Raising a lower bound with T1 and T2 operators, a few at a time: the π electrons of vinyl acetate with its O3–C4–C5–H10 dihedral at 30°

Vinyl acetate (C₄H₆O₂, SMILES C=COC(C)=O, with its heavy atoms numbered from the left), turned about its C4–C5 bond so that the dihedral O3–C4–C5–H10 is 30° (from 59°). Bond lengths in Å: C1–C2 1.32; C4–O6 1.20. We keep 6 electrons in 5 localized RHF/6-31G orbitals, and freeze the other 40. Filled in the mean field: 1 = p(O3), 2 = π(C4–O6), 3 = π(C1–C2). Empty: 4 = π*(C4–O6), 5 = π*(C1–C2).

Let a_p and b_p remove an up and a down electron from orbital p, and E_pq = a_p†a_q + b_p†b_q. Then H = Σ h_pq E_pq + ½ Σ (pq|rs) (E_pq E_rs − δ_qr E_ps) is defined by these rounded integrals, with h_pq = h_qp and (pq|rs) = (qp|rs) = (rs|pq). Any others are set to zero. That can drop small repulsion integrals, apart from their mean field, which we add to h. With that and the rounding, this H is only a model of the active space. Energies are in millihartree.
h11 = −2342, h22 = −1988, h33 = −1706, h44 = −1648, h55 = −1452, h12 = −52, h13 = −96, h14 = 78, h15 = −71, h23 = 14, h24 = −16, h25 = 7, h34 = 21, h35 = 178, h45 = 12
(11|11) = 707, (11|22) = 264, (11|33) = 265, (11|44) = 357, (11|55) = 296, (22|22) = 599, (22|33) = 162, (22|44) = 505, (22|55) = 171, (33|33) = 455, (33|44) = 178, (33|55) = 464, (44|44) = 545, (44|55) = 190, (55|55) = 496
(12|12) = 7, (13|13) = 5, (14|14) = 49, (15|15) = 24, (24|24) = 145, (34|34) = 3, (35|35) = 139, (45|45) = 3
(11|12) = −4, (11|13) = 8, (11|14) = −110, (11|15) = 84, (11|23) = −4, (11|24) = 55, (11|25) = −4, (11|34) = −6, (11|35) = −58, (11|45) = −29, (22|12) = −11, (22|13) = 2, (22|14) = 55, (22|15) = 14, (22|23) = −6, (22|24) = −106, (22|25) = −5, (22|34) = −17, (22|35) = −31, (33|12) = −2, (33|13) = 5, (33|14) = −25, (33|15) = −32, (33|23) = 6, (33|24) = 10, (33|25) = 4, (33|34) = 16, (33|45) = 3, (44|12) = 12, (44|14) = 45, (44|15) = 29, (44|23) = −10, (44|24) = 20, (44|25) = −3, (44|34) = −22, (44|35) = −34, (44|45) = −4, (55|12) = −3, (55|13) = 7, (55|14) = −31, (55|15) = −30, (55|23) = 5, (55|24) = 11, (55|25) = 4, (55|34) = 16, (55|35) = −11
(12|14) = 8, (12|24) = 28, (12|34) = −2, (13|14) = −2, (13|15) = −2, (13|24) = −2, (13|35) = −22, (14|15) = −19, (14|23) = −2, (14|24) = −2, (14|34) = −5, (14|35) = 5, (14|45) = 9, (15|23) = −2, (15|24) = 8, (15|34) = −3, (15|35) = −5, (15|45) = −6, (23|24) = −5, (23|35) = 3, (24|25) = 3, (24|34) = −5, (24|35) = −2, (24|45) = −2, (25|35) = 3, (34|35) = 6, (35|45) = 11

E₀ is the lowest energy of this finite-basis H for N↑ = 3 up and N↓ = 3 down electrons. Write u_p = a_p†a_p and d_p = b_p†b_p for the occupations. ⟨H⟩ is linear in the moments, the expectation values of normal-ordered products, which make up the reduced density matrices (RDMs). As H is real, we can take the state to be real, so that a product and its adjoint have the same moment. We also average every state over exchanging up and down, so that ⟨d1⟩ = ⟨u1⟩ and so on. Minimizing ⟨H⟩ over all values of the moments that meet a chosen set of necessary conditions is a semidefinite program, and gives a lower bound (the variational 2-RDM method, or bootstrap).

The N-representability conditions that we impose are:
- Sum rules: ⟨(N↑ − 3)X⟩ = ⟨(N↓ − 3)X⟩ = 0, where X is 1, a_p†a_q or b_p†b_q.
- The square O†O has ⟨O†O⟩ ≥ 0 for every real combination O of the operators in a chosen basis, so that their moment matrix ⟨A†B⟩ is positive semidefinite. It has a block for each way of changing N↑ and N↓, up to exchanging them: a†a (with b†b and 1), a†b, aa, ba, a†a†, a†b†, a and a†. Complete blocks give the P (pair), Q (hole pair) and G (particle–hole) conditions.

For a cubic operator O, the three-body terms cancel in the anticommutator {O†, O} = O†O + OO†, which we take as its square. So ⟨{O†, O}⟩ ≥ 0 is one more condition on the same moments (Erdahl). Cubic operators in the basis get blocks of their own, with entries ⟨{A†, B}⟩. The blocks are a†aa (with b†ba) and b†aa, which if complete give the T2 condition, and aaa and baa, which give T1.

This H is small enough to diagonalize, so we do that first. To make a trial state, we take the main kets of the exact lowest state, and optimize and round their amplitudes. This trial state, which we don't normalize, gives an upper bound. In its kets, pq creates the singlet pair a_p†b_q† + a_q†b_p†, and pp creates a_p†b_p†.
ψ = 1000|11 22 33⟩ − 204|11 22 55⟩ − 155|11 33 44⟩ + 34|11 24 33⟩ + 31|11 44 55⟩ − 31|22 33 44⟩ − 22|13 22 55⟩ − 15|22 33 55⟩ − 14|11 22 45⟩ + 14|22 33 45⟩ − 10|12 33 44⟩ − 8|11 22 35⟩ + 7|11 22 34⟩ + 7|11 23 55⟩ − 7|11 33 45⟩ + 7|22 44 55⟩ − 6|11 24 55⟩ − 6|15 24 33⟩ − 5|11 23 44⟩ − 5|13 22 44⟩ + 4|13 44 55⟩ + 3|11 25 33⟩ − 3|11 34 55⟩ − 3|14 22 35⟩ + 3|15 22 34⟩ + 3|15 33 44⟩ + 3|33 44 55⟩ − 2|11 22 44⟩ + 2|11 24 35⟩ − 2|12 33 55⟩ + 2|12 44 55⟩ − 2|13 24 55⟩ − 2|15 22 44⟩ + 2|22 34 55⟩ − 2|24 33 55⟩ + |14 33 55⟩ − |25 33 44⟩
Its energy is U ≈ −7625.218, and its correlation energy, counted from its first ket, is 54. The orbitals hold 2.00, 1.95, 1.92, 0.05 and 0.08 electrons. By the gap we mean U minus the lower bound, and by a gain or loss a rise or fall of the lower bound. We also use E₀ to judge our progress and decide when to stop.

We start with every linear and quadratic operator in the basis. The bound is then −7625.992.

At each step we look for single operators or small groups that would rule out the current minimizer, and shortlist them, mainly by cheap estimates that use ψ. We try each candidate by solving again, and keep the one that raises the bound most per operator. Those that we show or work through are picked afterwards: the winner, and a sample that favours large gains and violations. Choices are made before rounding, and ties or very near ties are broken arbitrarily. Gains, losses and computed bounds follow from the rounded gaps, so a very small gain or loss shows as zero. Moments, matrix entries, weights and other diagnostics are each rounded from unrounded values, so they can disagree in the last digits, or show as zero when small. Numbers are computed in floating point unless they are called proved. Proved bounds are rounded outwards, and the windows between them come from the printed numbers, as do percentages. By the minimizer we mean the optimal moments, taken near their analytic centre if they aren't unique.

The dual solution is a certificate: it writes ⟨H⟩ as the bound plus nonnegative terms, such as weighted squares. A term's slack is its value in ψ, so the slacks add up to the gap and show where the bound, or ψ, falls short. In a tight certificate, an operator's square can therefore have a large weight only if the operator nearly annihilates ψ. A certificate's split into squares isn't unique, so squares that we quote in different places can come from different splits.

Step 1. The gap is 0.774. We try 12 candidates, and show 6.
Terms with most slack, taking at most one from each block: the square of u5 + d5 + 0.96 u3 + 0.96 d3 + … with weight 60 has 0.19; the square of b4a4 + 0.16 b2a2 + 0.03 b1a1 − 0.03 b4a2 + … with weight 277 has 0.07; the square of a1†b4 + 0.56 a1†b1 − 0.48 a1†b5 − 0.32 a1†b2 + … with weight 149 has 0.05.
Gains from some candidates: b1†a5a3, b4†a4a3, b4†a5a3, b4†a5a4 and b5†a5a4 → 0.028; b3†a5a1, b3†a5a3, b5†a3a1 and b5†a5a4 → 0.036; b3†a5a1, b5†a3a1 and b5†a5a4 → 0.022; b2a2a1, b3a3a1, b4a4a1 and b5a5a1 → 0.133; b2a2a1, b3a3a1, b4a4a1, b5a5a1 and b5a5a3 → 0.168; b3a3a1 and b5a5a1 → 0.020.
A larger group can help where its members can't. So when progress is slow, we may also add many of a block's operators at once, and repeatedly drop those that the certificate needs least. Of the groups along the way that are small enough for one step (never over 14) and keep over 15% of the gain that the pruning starts with, we take the one that gains most per operator. Blocks that are hardly violated or lack fewer than four operators are left out. A dash means that the operators added gain too little to be worth pruning, or that pruning left no such group. In block a†aa the pruning starts from only 64 of the missing operators.
block | lowest eigenvalue if complete | missing operators | gain from all | group left by pruning | its gain | per operator
a†aa | −0.0031 | 175 | 0.752 | u1a4, u2a4, u3a4, a5†a3a1, u5a4, d1a4, d2a2, d2a4, b3†b5a1, d3a4, b4†b2a2, b4†b3a4, d4a4, d5a4 | 0.037 | 0.0026
b†aa | −0.0019 | 50 | 0.658 | b1†a5a1, b1†a4a2, b1†a5a3, b1†a5a4, b2†a3a1, b2†a4a1, b2†a5a2, b2†a5a4, b4†a5a1, b4†a5a2, b4†a5a3, b4†a5a4 | 0.190 | 0.016
baa | −0.0022 | 50 | 0.646 | b2a2a1, b1a3a1, b4a4a1, b5a5a1, b4a4a2, b4a4a3, b5a5a3 | 0.173 | 0.025
We keep b2a2a1, b3a3a1, b4a4a1, b5a5a1 and b5a5a3.

Step 2. The gap is 0.606. We try 31 candidates, and show 6.
Gains from some candidates: b3†a4a2 and b4†a4a2 → 0.002; b3a2a1 → 0.016; b2a3a1 → 0.020; b3a4a1 → 0.019; b4a5a2 → 0.010; b4a5a3 → 0.010.
We again add many operators at once and prune them. In block a†aa the pruning starts from only 64 of the missing operators.
block | lowest eigenvalue if complete | missing operators | gain from all | group left by pruning | its gain | per operator
a†aa | −0.0025 | 175 | 0.584 | – | – | –
b†aa | −0.0017 | 50 | 0.490 | b1†a5a1, b1†a4a2, b1†a5a3, b1†a5a4, b2†a3a1, b2†a4a1, b2†a5a2, b2†a5a4, b4†a5a1, b4†a5a2, b4†a5a3, b4†a5a4 | 0.084 | 0.0070
baa | −0.0016 | 45 | 0.478 | b1a2a1, b3a2a1, b4a2a1, b1a3a1, b4a4a2, b4a4a3, b3a5a3, b4a5a3 | 0.138 | 0.017
We keep b2a3a1, which takes three electrons from p(O3), π(C4–O6) and π(C1–C2).

If a square averages to −v at the minimizer, forcing it up to zero should raise the bound by about kv²/2, where k is its stiffness. A new operator often gains more than that, since it allows other squares too. One extra solve gives the stiffness of every square: 1/k = gᵀ(∇²Φ)⁻¹g, where g is the gradient of that average with respect to the independent moments, and Φ = −μ Σ log det is the interior-point solver's barrier, summed over the blocks and scalar inequalities, at the central path's point with μ = gap/200.

Step 3. The gap is 0.586. We try 30 candidates, and show 6.
Slack in each block or other part of the certificate, leaving out any that rounds to zero: a†a 0.28, a†b 0.06, ba 0.05, a†a† 0.04, a†b† 0.08, baa 0.08.
The minimizer has ⟨d4a3†a4⟩ = 0.0008 (0.0001 in ψ; coefficient −88 in ⟨H⟩, counting every term with this moment) and ⟨a3†a4⟩ = 0.0059 (0.0066 in ψ; coefficient 84 in ⟨H⟩). For A = b3†a4a2, B = b4†a4a2 and C = b5†a4a2,
⟨{A†, A}⟩ = ⟨u3⟩ + ⟨u2u4⟩ − ⟨u2d3⟩ − ⟨u3d4⟩ = 0.0004
⟨{A†, B}⟩ = ⟨a3†a4⟩ − ⟨d2a3†a4⟩ − ⟨d4a3†a4⟩ = −0.00077, ⟨{B†, B}⟩ = ⟨u4⟩ + ⟨u2u4⟩ − ⟨u2d4⟩ − ⟨u4d4⟩ = 0.0006
⟨{A†, C}⟩ = ⟨a3†a5⟩ − ⟨d2a3†a5⟩ − ⟨d4a3†a5⟩ = 0.0001, ⟨{B†, C}⟩ = ⟨a4†a5⟩ − ⟨d2a4†a5⟩ − ⟨d4a4†a5⟩ = 0.0006, ⟨{C†, C}⟩ = ⟨u5⟩ + ⟨u2u4⟩ − ⟨u2d5⟩ − ⟨u4d5⟩ = 0.0009
So O = A + B − 0.5C has ⟨{O†, O}⟩ = −0.0010, against 0.00077 in ψ.
Adding b3†a4a2, b4†a4a2 and b5†a4a2 would give the enlarged matrix the lowest eigenvalue −0.00046, whose eigenvector's square has stiffness 84000, which suggests a gain of 0.009. They gain 0.009, though none of them helps alone.
Other candidates:
add | lowest eigenvector of the enlarged matrix | eigenvalue −v | eigenvector's square in ψ | k | kv²/2 | gain
b3†a4a2, b4†a4a2 | 0.8 b3†a4a2 + 0.7 b4†a4a2 | −0.00030 | 0.00043 | 90000 | 0.004 | 0.004
b1a3a1 | 0.8 b5a5a3 + 0.5 b4a4a1 − 0.3 b5a5a1 − 0.014 b1a3a1 + … | −0.000033 | 0.00025 | 1800000 | 0.001 | 0.002
b3a4a1 | 0.7 b4a4a1 − 0.5 b5a5a1 + 0.4 b5a5a3 − 0.07 b3a4a1 + … | −0.00011 | 0.00037 | 3700000 | 0.022 | 0.023
b3a5a2 | 0.7 b4a4a1 − 0.5 b5a5a1 + 0.5 b5a5a3 + 0.2 b3a5a2 + … | −0.000028 | 0.00032 | 2200000 | 0.001 | 0.003
b5a5a4 | 0.7 b4a4a1 − 0.5 b5a5a1 + 0.5 b5a5a3 + 0.004 b5a5a4 + … | −0.000016 | 0.00030 | 12000000 | 0.002 | 0.003
We keep b3a4a1, which takes three electrons from p(O3), π(C1–C2) and π*(C4–O6). Since b3a4a1 takes an electron from the nearly empty π*(C4–O6), and its adjoint puts an electron into the nearly full p(O3), both nearly annihilate ψ, and its square averages to only 0.024 there. The new certificate has b3a4a1 in the square of b4a4a1 − 0.73 b5a5a1 + 0.61 b5a5a3 − 0.08 b3a4a1 + …, with weight 145, and its cross terms with b3a4a1 supply −23 of the coefficient −24 of ⟨d1a3†a4⟩ in ⟨H⟩.

Step 4. The gap is 0.563. We try 32 candidates, and show 7.
Terms with most slack: the square of u5 + d5 + u3 − 1.04 + … with weight 44 has 0.12; the square of b4a4a1 − 0.73 b5a5a1 + 0.61 b5a5a3 + 0.16 b2a2a1 + … with weight 145 has 0.09.
The minimizer has ⟨a3†a4⟩ = 0.0058 (0.0066 in ψ; coefficient 84 in ⟨H⟩) and ⟨d4a3†a4⟩ = 0.0007 (0.0001 in ψ; coefficient −88 in ⟨H⟩). For A = b3†a4a2 and B = b4†a4a2,
⟨{A†, A}⟩ = ⟨u3⟩ + ⟨u2u4⟩ − ⟨u2d3⟩ − ⟨u3d4⟩ = 0.00033
⟨{A†, B}⟩ = ⟨a3†a4⟩ − ⟨d2a3†a4⟩ − ⟨d4a3†a4⟩ = −0.00065, ⟨{B†, B}⟩ = ⟨u4⟩ + ⟨u2u4⟩ − ⟨u2d4⟩ − ⟨u4d4⟩ = 0.00059
So O = A + 0.8B has ⟨{O†, O}⟩ = −0.00033, against 0.00069 in ψ.
Adding b3†a4a2 and b4†a4a2 would give eigenvalue −0.00020 and stiffness 88000, so we expect 0.002. They gain 0.002, though neither helps alone.
Other candidates:
add | eigenvector | −v | in ψ | k | kv²/2 | gain
b1a2a1 | 0.8 b4a4a1 − 0.5 b5a5a1 + 0.3 b5a5a3 − 0.01 b1a2a1 + … | −0.000087 | 0.00032 | 4800000 | 0.018 | 0.020
b5a3a1 | 0.6 b4a4a1 + 0.5 b5a5a3 − 0.5 b5a5a1 + 0.3 b5a3a1 + … | −0.000034 | 0.00030 | 1500000 | 0.001 | 0.003
b3a3a2 | 0.7 b4a4a1 − 0.5 b5a5a1 + 0.5 b5a5a3 − 0.003 b3a3a2 + … | −0.000010 | 0.00031 | 20000000 | 0.001 | 0.003
b4a4a2 | 0.7 b4a4a1 − 0.5 b5a5a1 + 0.4 b5a5a3 − 0.2 b4a4a2 + … | −0.000049 | 0.00034 | 5400000 | 0.006 | 0.011
b5a4a2 | 0.7 b4a4a1 − 0.5 b5a5a1 + 0.4 b5a5a3 + 0.2 b5a4a2 + … | −0.000056 | 0.00028 | 1200000 | 0.002 | 0.006
b3a5a2, b4a5a2 | 0.7 b4a4a1 − 0.5 b5a5a1 + 0.4 b5a5a3 + 0.3 b4a5a2 + … | −0.00012 | 0.00038 | 610000 | 0.004 | 0.016
We keep b1a2a1, which takes three electrons from p(O3) and π(C4–O6). The new certificate has b1a2a1 in the square of b4a4a1 − 0.68 b5a5a1 + 0.53 b5a5a3 − 0.01 b1a2a1 + …, with weight 166, and its cross terms with b1a2a1 supply −3.3 of the coefficient −8 of ⟨a1†b2†b4a4⟩ in ⟨H⟩.

Step 5. The gap is 0.543. We try 31 candidates, and show 8.
The minimizer has ⟨u4⟩ = 0.02663 (0.02630 in ψ) and ⟨d4a3†a4⟩ = 0.0007 (0.0001 in ψ; coefficient −88 in ⟨H⟩). For A = b4a4a2, B = b1a4a2, C = b4a3a2 and D = b1a2a1,
⟨{A†, A}⟩ = 1 − ⟨u2⟩ − 2⟨u4⟩ + ⟨u2u4⟩ + ⟨u2d4⟩ + ⟨u4d4⟩ = 0.00120
⟨{A†, B}⟩ = −⟨a1†a4⟩ + ⟨d2a1†a4⟩ + ⟨d4a1†a4⟩ = −0.00022, ⟨{B†, B}⟩ = 1 − ⟨u1⟩ − ⟨u2⟩ − ⟨u4⟩ + ⟨u1d2⟩ + ⟨u1d4⟩ + ⟨u2u4⟩ = 0.00040
⟨{A†, C}⟩ = −⟨a3†a4⟩ + ⟨u2a3†a4⟩ + ⟨d4a3†a4⟩ = 0.00076, ⟨{B†, C}⟩ = ⟨a1†b4†b3a4⟩ = 0.00031, ⟨{C†, C}⟩ = 1 − ⟨u2⟩ − ⟨u3⟩ − ⟨u4⟩ + ⟨u2u3⟩ + ⟨u2d4⟩ + ⟨u3d4⟩ = 0.0024
⟨{A†, D}⟩ = −⟨a1†b1†b4a4⟩ = 0.0324, ⟨{B†, D}⟩ = ⟨a1†a4⟩ − ⟨d1a1†a4⟩ − ⟨u2a1†a4⟩ = −0.0005, ⟨{C†, D}⟩ = −⟨a1†b1†b4a3⟩ = 0.000, ⟨{D†, D}⟩ = 1 − 2⟨u1⟩ − ⟨u2⟩ + ⟨u1u2⟩ + ⟨u1d1⟩ + ⟨u1d2⟩ = 0.97
So O = A + 0.5B − 0.3C − 0.03D has ⟨{O†, O}⟩ = −0.00031, against 0.00043 in ψ.
Adding b4a3a2, b1a4a2 and b4a4a2 would give eigenvalue −0.00031 and stiffness 370000, so we expect 0.018. They gain 0.025, and separately they gain 0.000, 0.000 and 0.001.
Other candidates:
add | eigenvector | −v | in ψ | k | kv²/2 | gain
b3†a4a2, b4†a4a2 | 0.8 b3†a4a2 + 0.6 b4†a4a2 | −0.00019 | 0.00042 | 90000 | 0.002 | 0.002
b4a3a2, b4a4a2 | 0.9 b4a4a2 − 0.3 b4a3a2 + 0.1 b5a5a3 + 0.07 b4a4a1 + … | −0.00020 | 0.00020 | 350000 | 0.007 | 0.009
b5a4a2 | 0.7 b4a4a1 − 0.5 b5a5a1 + 0.4 b5a5a3 + 0.2 b5a4a2 + … | −0.000017 | 0.00028 | 2300000 | <0.001 | 0.001
b4a4a3 | 0.8 b4a4a1 − 0.4 b5a5a1 + 0.3 b5a5a3 + 0.04 b4a4a3 + … | −0.000091 | 0.00020 | 3600000 | 0.015 | 0.020
b4a5a3 | 0.8 b4a4a1 − 0.5 b5a5a1 − 0.3 b4a5a3 + 0.2 b5a5a3 + … | −0.000088 | 0.00022 | 1400000 | 0.005 | 0.009
b2a5a4 | 0.8 b4a4a1 − 0.5 b5a5a1 + 0.4 b5a5a3 + 0.09 b2a5a4 + … | −0.000011 | 0.00031 | 10000000 | 0.001 | 0.002
b3a5a4 | 0.6 b4a4a1 + 0.5 b5a5a3 − 0.5 b5a5a1 + 0.4 b3a5a4 + … | −0.000077 | 0.00025 | 800000 | 0.002 | 0.010
We keep b4a4a3, which takes three electrons from π(C1–C2) and π*(C4–O6).

Step 6. The gap is 0.523. We try 48 candidates, and show 6.
Gains from some candidates: b2†a5a2, b4†a5a4 and b5†a5a4 → 0.011; b3a2a1 → 0.013; b2a3a2 → 0.011; b3a3a2 → 0.002; b3a4a2 and b4a4a2 → 0.010; b3a5a4 → 0.011.
We again add many operators at once and prune them. In block a†aa the pruning starts from only 64 of the missing operators.
block | lowest eigenvalue if complete | missing operators | gain from all | group left by pruning | its gain | per operator
a†aa | −0.0024 | 175 | 0.501 | – | – | –
b†aa | −0.0016 | 50 | 0.408 | b1†a5a1, b1†a4a2, b1†a5a3, b1†a5a4, b2†a4a1, b2†a5a2, b2†a5a4, b3†a5a4, b4†a5a1, b4†a4a3, b4†a5a3, b4†a5a4, b5†a2a1, b5†a5a4 | 0.098 | 0.0070
baa | −0.0015 | 41 | 0.395 | b3a2a1, b4a2a1, b1a3a1, b4a4a2, b1a5a3, b3a5a3, b4a5a3, b5a5a4 | 0.112 | 0.014
We keep b3a2a1, b4a2a1, b1a3a1, b4a4a2, b1a5a3, b3a5a3, b4a5a3 and b5a5a4.

Step 7. The gap is 0.411. We try 31 candidates, and show 7.
The minimizer has ⟨u3u4⟩ = 0.0237 (0.0250 in ψ) and ⟨u5⟩ = 0.0421 (0.0417 in ψ). For A = b5a4a3, B = b3a5a3, C = b5a5a3 and D = b5a5a4,
⟨{A†, A}⟩ = 1 − ⟨u3⟩ − ⟨u4⟩ − ⟨u5⟩ + ⟨u3u4⟩ + ⟨u3d5⟩ + ⟨u4d5⟩ = 0.00072
⟨{A†, B}⟩ = ⟨a3†b5†b4a5⟩ = −0.00052, ⟨{B†, B}⟩ = 1 − 2⟨u3⟩ − ⟨u5⟩ + ⟨u3u5⟩ + ⟨u3d3⟩ + ⟨u3d5⟩ = 0.00086
⟨{A†, C}⟩ = −⟨a4†a5⟩ + ⟨u3a4†a5⟩ + ⟨d5a4†a5⟩ = −0.00054, ⟨{B†, C}⟩ = −⟨a3†a5⟩ + ⟨d3a3†a5⟩ + ⟨d5a3†a5⟩ = 0.00008, ⟨{C†, C}⟩ = 1 − ⟨u3⟩ − 2⟨u5⟩ + ⟨u3u5⟩ + ⟨u3d5⟩ + ⟨u5d5⟩ = 0.00096
⟨{A†, D}⟩ = ⟨a3†a5⟩ − ⟨u4a3†a5⟩ − ⟨d5a3†a5⟩ = −0.0075, ⟨{B†, D}⟩ = ⟨a3†b3†b5a4⟩ = −0.0136, ⟨{C†, D}⟩ = −⟨a3†a4⟩ + ⟨u5a3†a4⟩ + ⟨d5a3†a4⟩ = −0.007, ⟨{D†, D}⟩ = 1 − ⟨u4⟩ − 2⟨u5⟩ + ⟨u4u5⟩ + ⟨u4d5⟩ + ⟨u5d5⟩ = 0.94
So O = A + 0.8B + 0.6C + 0.02D has ⟨{O†, O}⟩ = −0.00031, against 0.00070 in ψ.
Adding b5a4a3 would give eigenvalue −0.00037 and stiffness 85000, so we expect 0.006. It gains 0.009.
Other candidates:
add | eigenvector | −v | in ψ | k | kv²/2 | gain
b5a4a1, b3a5a1, b4a5a1 | 0.6 b3a5a1 − 0.4 b4a2a1 − 0.4 b5a5a1 − 0.3 b3a5a3 + … | −0.00036 | 0.00022 | 180000 | 0.012 | 0.020
b1a5a1 | 0.6 b4a4a1 + 0.5 b5a5a3 − 0.4 b4a5a3 + 0.06 b1a5a1 + … | −0.000062 | 0.00015 | 3200000 | 0.006 | 0.011
b1a3a2 | 0.9 b4a4a2 − 0.4 b4a2a1 − 0.2 b4a4a1 − 0.008 b1a3a2 + … | −0.000056 | 0.000062 | 12000000 | 0.019 | 0.017
b4a3a2 | 0.6 b4a4a2 − 0.5 b4a2a1 − 0.4 b4a5a3 − 0.3 b4a3a2 + … | −0.00021 | 0.00027 | 320000 | 0.007 | 0.013
b3a4a2 | 0.7 b4a4a2 − 0.5 b4a2a1 − 0.4 b3a4a2 + 0.1 b5a5a3 + … | −0.00019 | 0.00020 | 660000 | 0.012 | 0.025
b2a5a3 | 0.8 b5a5a3 + 0.4 b4a4a1 + 0.2 b2a5a3 − 0.2 b1a5a3 + … | −0.000073 | 0.00015 | 370000 | 0.001 | 0.004
We keep b3a4a2, which takes three electrons from π(C4–O6), π(C1–C2) and π*(C4–O6). Since b3a4a2 takes an electron from the nearly empty π*(C4–O6), and its adjoint puts an electron into the nearly full π(C4–O6), both nearly annihilate ψ, and its square averages to only 0.0014 there. The new certificate has b3a4a2 in the square of b4a4a2 + 0.73 b5a5a3 − 0.57 b4a2a1 − 0.22 b3a4a2 + …, with weight 191, and its cross terms with b3a4a2 supply all of the coefficient 84 of ⟨a3†a4⟩ in ⟨H⟩.

Step 8. The gap is 0.386. We try 30 candidates, and show 10.
Slack by part: a†a 0.151, a†b 0.047, ba 0.018, a†a† 0.028, a†b† 0.069, baa 0.073.
The minimizer has ⟨u4d5⟩ = 0.0026 (0.0015 in ψ) and ⟨a4†a5⟩ = 0.0035 (0.0031 in ψ; coefficient 48 in ⟨H⟩). For A = b5†a5a4, B = b4†a5a4 and C = b2†a5a2,
⟨{A†, A}⟩ = ⟨u5⟩ + ⟨u4u5⟩ − ⟨u4d5⟩ − ⟨u5d5⟩ = 0.00029
⟨{A†, B}⟩ = ⟨a4†a5⟩ − ⟨d4a4†a5⟩ − ⟨d5a4†a5⟩ = 0.00054, ⟨{B†, B}⟩ = ⟨u4⟩ + ⟨u4u5⟩ − ⟨u4d4⟩ − ⟨u4d5⟩ = 0.00126
⟨{A†, C}⟩ = −⟨a2†b4†b2a5⟩ = 0.00009, ⟨{B†, C}⟩ = −⟨a2†b4†b2a4⟩ = −0.00115, ⟨{C†, C}⟩ = ⟨u2⟩ + ⟨u2u5⟩ − ⟨u2d2⟩ − ⟨u2d5⟩ = 0.0014
So O = A − 0.9B − 0.6C has ⟨{O†, O}⟩ = −0.00051, against 0.00055 in ψ.
Adding b2†a5a2, b4†a5a4 and b5†a5a4 would give eigenvalue −0.00023 and stiffness 86000, so we expect 0.002. They gain 0.004, though none of them helps alone.
Other candidates:
add | eigenvector | −v | in ψ | k | kv²/2 | gain
b1a3a2 | 0.8 b4a4a2 − 0.4 b4a2a1 − 0.3 b4a4a1 − 0.008 b1a3a2 + … | −0.000058 | 0.000071 | 12000000 | 0.020 | 0.019
b2a3a2 | 0.7 b5a5a3 + 0.6 b4a4a1 + 0.3 b4a5a3 − 0.013 b2a3a2 + … | −0.000042 | 0.000087 | 4700000 | 0.004 | 0.008
b4a3a2 | 0.6 b4a4a1 − 0.5 b4a2a1 − 0.4 b4a5a3 − 0.3 b4a3a2 + … | −0.00010 | 0.00018 | 540000 | 0.003 | 0.007
b1a4a2 | 0.7 b4a4a2 − 0.4 b4a2a1 − 0.3 b4a4a1 + 0.3 b1a4a2 + … | −0.000031 | 0.00014 | 4200000 | 0.002 | 0.006
b1a4a3 | 0.7 b4a4a2 − 0.4 b4a4a1 + 0.3 b4a5a3 + 0.03 b1a4a3 + … | −0.000014 | 0.000087 | 26000000 | 0.003 | 0.005
b3a4a3 | 0.8 b5a5a3 + 0.6 b4a4a1 − 0.1 b5a5a1 + 0.03 b3a4a3 + … | −0.000016 | 0.00010 | 15000000 | 0.002 | 0.004
b5a4a3 | 0.6 b5a4a3 + 0.6 b5a5a3 + 0.4 b3a5a3 − 0.3 b1a5a3 + … | −0.00038 | 0.00018 | 95000 | 0.007 | 0.011
b2a5a4 | 0.6 b4a4a2 − 0.4 b4a4a1 + 0.4 b4a5a3 − 0.2 b2a5a4 + … | −0.000088 | 0.00010 | 1100000 | 0.004 | 0.014
b3a5a4 | 0.7 b3a5a4 + 0.5 b5a5a3 − 0.4 b5a5a1 + 0.2 b3a5a3 + … | −0.00019 | 0.00017 | 190000 | 0.003 | 0.008
We keep b1a3a2, which takes three electrons from p(O3), π(C4–O6) and π(C1–C2).

Step 9. The gap is 0.367. We try 30 candidates, and show 6.
The minimizer has ⟨u4d5⟩ = 0.0026 (0.0015 in ψ) and ⟨a4†a5⟩ = 0.0035 (0.0031 in ψ; coefficient 48 in ⟨H⟩). For A = b5†a5a4, B = b4†a5a4 and C = b2†a5a2,
⟨{A†, A}⟩ = ⟨u5⟩ + ⟨u4u5⟩ − ⟨u4d5⟩ − ⟨u5d5⟩ = 0.00028
⟨{A†, B}⟩ = ⟨a4†a5⟩ − ⟨d4a4†a5⟩ − ⟨d5a4†a5⟩ = 0.00049, ⟨{B†, B}⟩ = ⟨u4⟩ + ⟨u4u5⟩ − ⟨u4d4⟩ − ⟨u4d5⟩ = 0.00125
⟨{A†, C}⟩ = −⟨a2†b4†b2a5⟩ = 0.00009, ⟨{B†, C}⟩ = −⟨a2†b4†b2a4⟩ = −0.00115, ⟨{C†, C}⟩ = ⟨u2⟩ + ⟨u2u5⟩ − ⟨u2d2⟩ − ⟨u2d5⟩ = 0.0014
So O = A − 0.9B − 0.7C has ⟨{O†, O}⟩ = −0.00048, against 0.00054 in ψ.
Adding b2†a5a2, b4†a5a4 and b5†a5a4 would give eigenvalue −0.00020 and stiffness 89000, so we expect 0.002. They gain 0.003, though none of them helps alone.
Gains from other candidates: b2a3a2 → 0.005; b5a3a2 → 0.005; b2a4a3 → 0.003; b5a4a3 → 0.016; b2a5a4 → 0.014.
We keep b5a4a3, which takes three electrons from π(C1–C2), π*(C4–O6) and π*(C1–C2).

Step 10. The gap is 0.351. We try 30 candidates, and show 6.
Gains from some candidates: b5a4a1 → 0.007; b3a5a1 → 0.004; b2a3a2 → 0.008; b5a5a2 → 0.013; b2a5a3 → 0.005; b2a5a4 → 0.014.
We again add many operators at once and prune them. In block a†aa the pruning starts from only 64 of the missing operators.
block | lowest eigenvalue if complete | missing operators | gain from all | group left by pruning | its gain | per operator
a†aa | −0.0013 | 175 | 0.329 | – | – | –
b†aa | −0.00089 | 50 | 0.276 | b1†a4a1, b1†a5a1, b1†a4a2, b1†a5a2, b1†a4a3, b1†a5a3, b1†a5a4, b3†a4a1, b3†a5a1, b4†a5a1, b4†a5a4, b5†a4a1, b5†a5a1, b5†a5a4 | 0.064 | 0.0046
baa | −0.00085 | 30 | 0.223 | b5a2a1, b5a3a1, b1a4a1, b2a4a1, b1a5a1, b2a5a1, b3a5a1, b4a5a1, b2a3a2, b1a4a2, b2a4a2, b2a5a2, b1a4a3, b3a5a4 | 0.128 | 0.0091
We keep b2a5a4, which takes three electrons from π(C4–O6), π*(C4–O6) and π*(C1–C2).

Step 11. The gap is 0.337. We try 30 candidates, and show 7.
Terms with most slack: the square of a3†a5 + b3†b5 + 0.77 a1†a4 + 0.77 b1†b4 + … with weight 72 has 0.044; the square of b4a4a2 + 0.98 b5a5a3 − 0.59 b4a2a1 − 0.49 b1a5a3 + … with weight 185 has 0.043.
add | eigenvector | −v | in ψ | k | kv²/2 | gain
b5a3a1, b5a3a2 | 0.6 b5a5a3 + 0.6 b5a3a1 − 0.4 b5a3a2 + 0.2 b4a4a1 + … | −0.00028 | 0.00019 | 180000 | 0.007 | 0.020
b3a5a1 | 0.6 b3a5a1 − 0.5 b5a5a1 + 0.4 b4a4a1 − 0.3 b5a4a3 + … | −0.00016 | 0.00014 | 350000 | 0.004 | 0.005
b4a5a1 | 0.5 b4a4a1 − 0.4 b5a5a1 − 0.4 b4a2a1 + 0.4 b4a5a1 + … | −0.00013 | 0.00023 | 210000 | 0.002 | 0.008
b3a3a2 | 0.7 b5a5a3 − 0.5 b4a5a3 + 0.4 b4a4a1 − 0.009 b3a3a2 + … | −0.000059 | 0.000087 | 1800000 | 0.003 | 0.009
b1a4a2 | 0.8 b4a4a2 + 0.4 b1a4a2 − 0.4 b4a2a1 − 0.3 b3a4a2 + … | −0.000065 | 0.00011 | 2500000 | 0.005 | 0.011
b5a5a2 | 0.7 b5a5a3 − 0.6 b4a5a3 + 0.3 b5a5a1 + 0.05 b5a5a2 + … | −0.00012 | 0.00013 | 590000 | 0.004 | 0.012
b3a5a4 | 0.7 b3a5a4 − 0.5 b5a5a1 + 0.3 b5a5a3 − 0.2 b2a5a4 + … | −0.00020 | 0.00013 | 190000 | 0.004 | 0.009
We keep b5a5a2, which takes three electrons from π(C4–O6) and π*(C1–C2).

Step 12. The gap is 0.325. We try 30 candidates, and show 6.
add | eigenvector | −v | in ψ | k | kv²/2 | gain
b3a5a1 | 0.6 b3a5a1 − 0.5 b5a5a1 + 0.4 b4a4a1 − 0.3 b5a4a3 + … | −0.00014 | 0.00014 | 360000 | 0.004 | 0.006
b4a5a1 | 0.5 b4a2a1 − 0.4 b4a4a1 + 0.4 b5a5a1 − 0.4 b4a5a1 + … | −0.000094 | 0.00023 | 270000 | 0.001 | 0.005
b2a3a2 | 0.6 b5a4a3 + 0.6 b4a5a3 + 0.4 b4a4a1 − 0.03 b2a3a2 + … | −0.00013 | 0.00010 | 480000 | 0.004 | 0.010
b1a4a2 | 0.7 b4a4a2 + 0.4 b1a4a2 − 0.4 b4a2a1 − 0.3 b3a4a2 + … | −0.000070 | 0.00011 | 2500000 | 0.006 | 0.011
b2a4a3 | 0.6 b4a4a1 − 0.4 b4a4a2 − 0.4 b5a4a3 + 0.1 b2a4a3 + … | −0.000029 | 0.00010 | 1600000 | 0.001 | 0.002
b3a5a4 | 0.7 b3a5a4 − 0.4 b5a5a1 + 0.3 b5a5a3 + 0.2 b4a5a3 + … | −0.00025 | 0.00013 | 160000 | 0.005 | 0.009
We keep b1a4a2, which takes three electrons from p(O3), π(C4–O6) and π*(C4–O6).

In tables, O combines the new operators, and perhaps some already in the basis, so that its square has a negative average at the minimizer.

Steps 13 to 16, showing only what we keep:
step | gap | add | O | ⟨{O†, O}⟩ | in ψ | gain
13 | 0.314 | b2a3a2, b4a3a2 | b4a5a3 + 0.8 b5a4a3 + 0.6 b4a3a2 + 0.1 b4a4a3 − 0.05 b2a3a2 + 0.02 b1a3a1 | −0.00031 | 0.00071 | 0.026
14 | 0.288 | b4a3a1, b5a3a1 | b5a3a1 + 0.6 b5a5a3 + 0.5 b5a4a3 − 0.1 b5a5a1 − 0.05 b4a3a1 + 0.02 b5a5a4 | −0.00013 | 0.00024 | 0.020
15 | 0.268 | b5a3a2 | (no short one found with round coefficients and a sizeable violation) | – | – | 0.009
16 | 0.259 | b1a5a1 | (no short one found with round coefficients and a sizeable violation) | – | – | 0.008

Step 17. The gap is 0.251. We try 27 candidates, and show 4.
Slack by part: a†a 0.100, a†b 0.020, ba 0.009, a†a† 0.023, a†b† 0.046, baa 0.053.
Gains from some candidates: b1a4a1 → 0.004; b5a4a1 → 0.005; b2a4a2 → 0.006; b3a4a3 → 0.006.
We again add many operators at once and prune them. In block a†aa the pruning starts from only 64 of the missing operators.
block | lowest eigenvalue if complete | missing operators | gain from all | group left by pruning | its gain | per operator
a†aa | −0.00065 | 175 | 0.229 | – | – | –
b†aa | −0.00044 | 50 | 0.185 | b1†a4a1, b1†a5a1, b1†a5a2, b1†a4a3, b1†a5a3, b3†a5a1, b4†a4a1, b4†a5a1, b5†a2a1, b5†a3a1, b5†a4a1, b5†a5a4 | 0.036 | 0.0030
baa | −0.00039 | 21 | 0.123 | b5a2a1, b1a4a1, b2a4a1, b5a4a1, b2a5a1, b3a5a1, b2a4a2, b2a5a2, b1a4a3, b3a5a4 | 0.075 | 0.0075
We keep b5a2a1, b1a4a1, b2a4a1, b5a4a1, b2a5a1, b3a5a1, b2a4a2, b2a5a2, b1a4a3 and b3a5a4.

Steps 18 to 21, showing only what we keep:
step | gap | add | O | ⟨{O†, O}⟩ | in ψ | gain
18 | 0.176 | b3a5a2 | (no short one found with round coefficients and a sizeable violation) | – | – | 0.008
19 | 0.168 | b1a5a4 | (no short one found with round coefficients and a sizeable violation) | – | – | 0.007
20 | 0.161 | b4a5a1 | (no short one found with round coefficients and a sizeable violation) | – | – | 0.006
21 | 0.155 | b3a3a2 | (no short one found with round coefficients and a sizeable violation) | – | – | 0.004

Step 22. The gap is 0.151. We try 7 candidates, and show 4.
Terms with most slack: the square of a1†a4 + b1†b4 − 0.73 a1†a5 − 0.73 b1†b5 + … with weight 108 has 0.027; the square of b4a4a2 − 0.87 b4a2a1 − 0.61 b3a5a1 + 0.54 b1a4a2 + … with weight 115 has 0.017; the square of a1†a4† − 0.56 a1†a5† − 0.46 a3†a5† + 0.28 a2†a4† + … with weight 194 has 0.008.
Gains from some candidates: b5a4a2 → 0.004; b1a5a2 → 0.002; b4a5a2 → 0.002; b3a4a3 → 0.003.
We again add many operators at once and prune them. In block a†aa the pruning starts from only 64 of the missing operators.
block | lowest eigenvalue if complete | missing operators | gain from all | group left by pruning | its gain | per operator
a†aa | −0.00031 | 175 | 0.129 | – | – | –
b†aa | −0.00021 | 50 | 0.096 | b1†a2a1, b1†a4a1, b1†a5a2, b1†a4a3, b1†a5a3, b1†a5a4, b2†a2a1, b3†a5a1, b3†a5a4, b5†a2a1, b5†a3a1, b5†a4a1, b5†a5a4 | 0.015 | 0.0012
baa | −0.00013 | 7 | 0.023 | b4a5a2, b4a5a4 | 0.008 | 0.0040
We keep b4a5a2 and b4a5a4.

Steps 23 to 26, showing only what we keep:
step | gap | add | O | ⟨{O†, O}⟩ | in ψ | gain
23 | 0.143 | b2a5a3 | (no short one found with round coefficients and a sizeable violation) | – | – | 0.004
24 | 0.139 | b2a4a3 | (no short one found with round coefficients and a sizeable violation) | – | – | 0.003
25 | 0.136 | b5a4a2 | (no short one found with round coefficients and a sizeable violation) | – | – | 0.004
26 | 0.132 | b3a4a3 | (no short one found with round coefficients and a sizeable violation) | – | – | 0.002

At steps 16, 21, 23 and 26 we also tried adding many operators at once and pruning them, but got no better small group. With 49 operators added, the bound is −7625.348 and the gap is 0.130. We stop here, after trying one more step and undoing it, because its best candidate, b1a5a2, would gain only 0.002. Adding many operators at once and pruning them gives no better small group.

To judge what completing one block would gain, we can add up kv²/2 over the negative eigenvectors that it would have at the last minimizer:
block | lowest eigenvalue | Σ kv²/2 | gain
a†aa | −0.00025 | 0.27 | 0.109
b†aa | −0.00015 | 0.050 | 0.079
aaa | 0 | 0 | 0.000
baa | −0.000021 | <0.001 | 0.002
Completing every cubic block would leave a gap of 0.021.

To see which of the first 18 choices still matter, we take each out of the final basis in turn:
operators | gain when added | loss if removed now
b2a2a1, b3a3a1, b4a4a1, b5a5a1, b5a5a3 | 0.168 | 0.226
b2a3a1 | 0.020 | 0.006
b3a4a1 | 0.023 | 0.009
b1a2a1 | 0.020 | 0.015
b4a4a3 | 0.020 | 0.022
b3a2a1, b4a2a1, b1a3a1, b4a4a2, b1a5a3, b3a5a3, b4a5a3, b5a5a4 | 0.112 | 0.180
b3a4a2 | 0.025 | 0.004
b1a3a2 | 0.019 | 0.011
b5a4a3 | 0.016 | 0.008
b2a5a4 | 0.014 | 0.007
b5a5a2 | 0.012 | 0.009
b1a4a2 | 0.011 | 0.007
b2a3a2, b4a3a2 | 0.026 | 0.030
b4a3a1, b5a3a1 | 0.020 | 0.020
b5a3a2 | 0.009 | 0.002
b1a5a1 | 0.008 | 0.014
b5a2a1, b1a4a1, b2a4a1, b5a4a1, b2a5a1, b3a5a1, b2a4a2, b2a5a2, b1a4a3, b3a5a4 | 0.075 | 0.084
b3a5a2 | 0.008 | 0.002

Call an orbital full if it holds over 1.5 electrons in ψ, empty if under 0.5, and otherwise half-full. This is what the bound loses when a whole class of operators is taken out of the basis, leaving aside the constant and any linear operators:
takes electrons from | puts them into | operators | loss
full, full, full | – | 9 | 0.276
empty, full, full | – | 23 | 0.318
empty, empty, full | – | 15 | 0.501
empty, empty, empty | – | 2 | 0.014

A cheaper search takes the candidate with the highest score per operator at each step, without trying the others. Let −v be the lowest eigenvalue that the candidate's block would have at the minimizer, and s the average in ψ of that eigenvector's square. From the same start, each score picks up to 17 operators, and stops sooner if it finds no candidate that fits. These are its picks, and the gap after each:
By the violation v: b2a2a1, b3a3a1, b4a4a1 and b5a5a1 → 0.641; b5a5a3 → 0.606; b2†a5a2, b4†a5a4 and b5†a5a4 → 0.600; b4†a5a3 → 0.591; b2†a5a3 → 0.584; b4†a5a1 → 0.577; b1†a5a3 and b5†a5a1 → 0.561; b1†a5a1 and b3†a5a3 → 0.535; b5†a5a2 → 0.531; b2†a5a4 → 0.523.
By the relative violation v/(v + s): b2a2a1, b3a3a1, b4a4a1 and b5a5a1 → 0.641; b5a5a3 → 0.606; b4a5a3 → 0.596; b4a5a2 → 0.583; b3a5a3 → 0.581; b5a5a4 → 0.579; b1a5a3 → 0.571; b5a4a3 → 0.557; b1a3a1 → 0.530; b3a3a2 → 0.515; b5a3a1 → 0.509; b5a4a1 → 0.492; b2a5a3 → 0.482; b2a4a1 → 0.473.
By their product v²/(v + s): b2a2a1, b3a3a1, b4a4a1 and b5a5a1 → 0.641; b5a5a3 → 0.606; b2†a5a2, b2†a5a3, b4†a5a4 and b5†a5a4 → 0.594; b4†a5a3 → 0.584; b4†a5a1 → 0.577; b1†a5a3 and b5†a5a1 → 0.561; b1†a5a1 and b3†a5a3 → 0.535; b1†a4a1 and b3†a4a3 → 0.525.
By the estimate kv²/2, capped at gap × v/(v + s): b2a2a1, b3a3a1, b4a4a1 and b5a5a1 → 0.641; b5a5a3 → 0.606; b2a3a1 → 0.586; b3a4a1 → 0.563; b1a2a1 → 0.543; b4a4a3 → 0.523; b3a2a1 → 0.510; b2a3a2 → 0.498; b1a3a1 → 0.480; b3a4a2 and b4a4a2 → 0.453; b4a2a1 → 0.413; b1a3a2 → 0.399; b3a3a2 → 0.384.
The search above, which also tried larger groups, and added many operators at once and pruned them, left 0.411 after 17 operators.

The sum-of-squares certificate for the conditions that we chose, rounded to rational numbers and verified in exact arithmetic, proves E₀ ≥ −7625.348. These are some of its main squares:
weight | operator | slack
464 | a2†b2† − 0.19 a2†b4† − 0.19 a4†b2† + 0.14 a4†b4† + … | 0.0005
291 | b4a4a1 + 0.31 b4a5a2 + 0.3 b5a5a3 + 0.23 b2a5a4 + … | 0.011
241 | b4a4a2 − 0.63 b3a5a1 − 0.39 b5a3a1 + 0.33 b3a5a3 + … | 0.011
208 | b5a5a3 − 0.4 b1a5a3 − 0.29 b4a5a3 + 0.28 b5a5a1 + … | 0.006
136 | b2a4a1 + 0.75 b4a2a1 − 0.75 b2a4a2 − 0.62 b5a3a1 + … | 0.010
87 | b3a5a4 − 0.72 b5a5a1 − 0.57 b5a4a3 − 0.39 b4a5a2 + … | 0.007
To see why a2†b2† and a4†b4† go together, note that a2†b2†|11 33 44⟩ = a4†b4†|11 22 33⟩. These kets have amplitudes −155 and 1000 in ψ, so they cancel in a2†b2† + 0.15 a4†b4†. Its square averages to 0.00016 in ψ, against 0.023 for a2†b2† alone.

With the trial state, we have proved −7625.348 ≤ E₀ ≤ −7625.218, a window of 0.130, or 0.24% of ψ's correlation energy. Our earlier diagonalization gave E₀ ≈ −7625.239, so the lower bound is off by 0.109 and the upper by 0.021.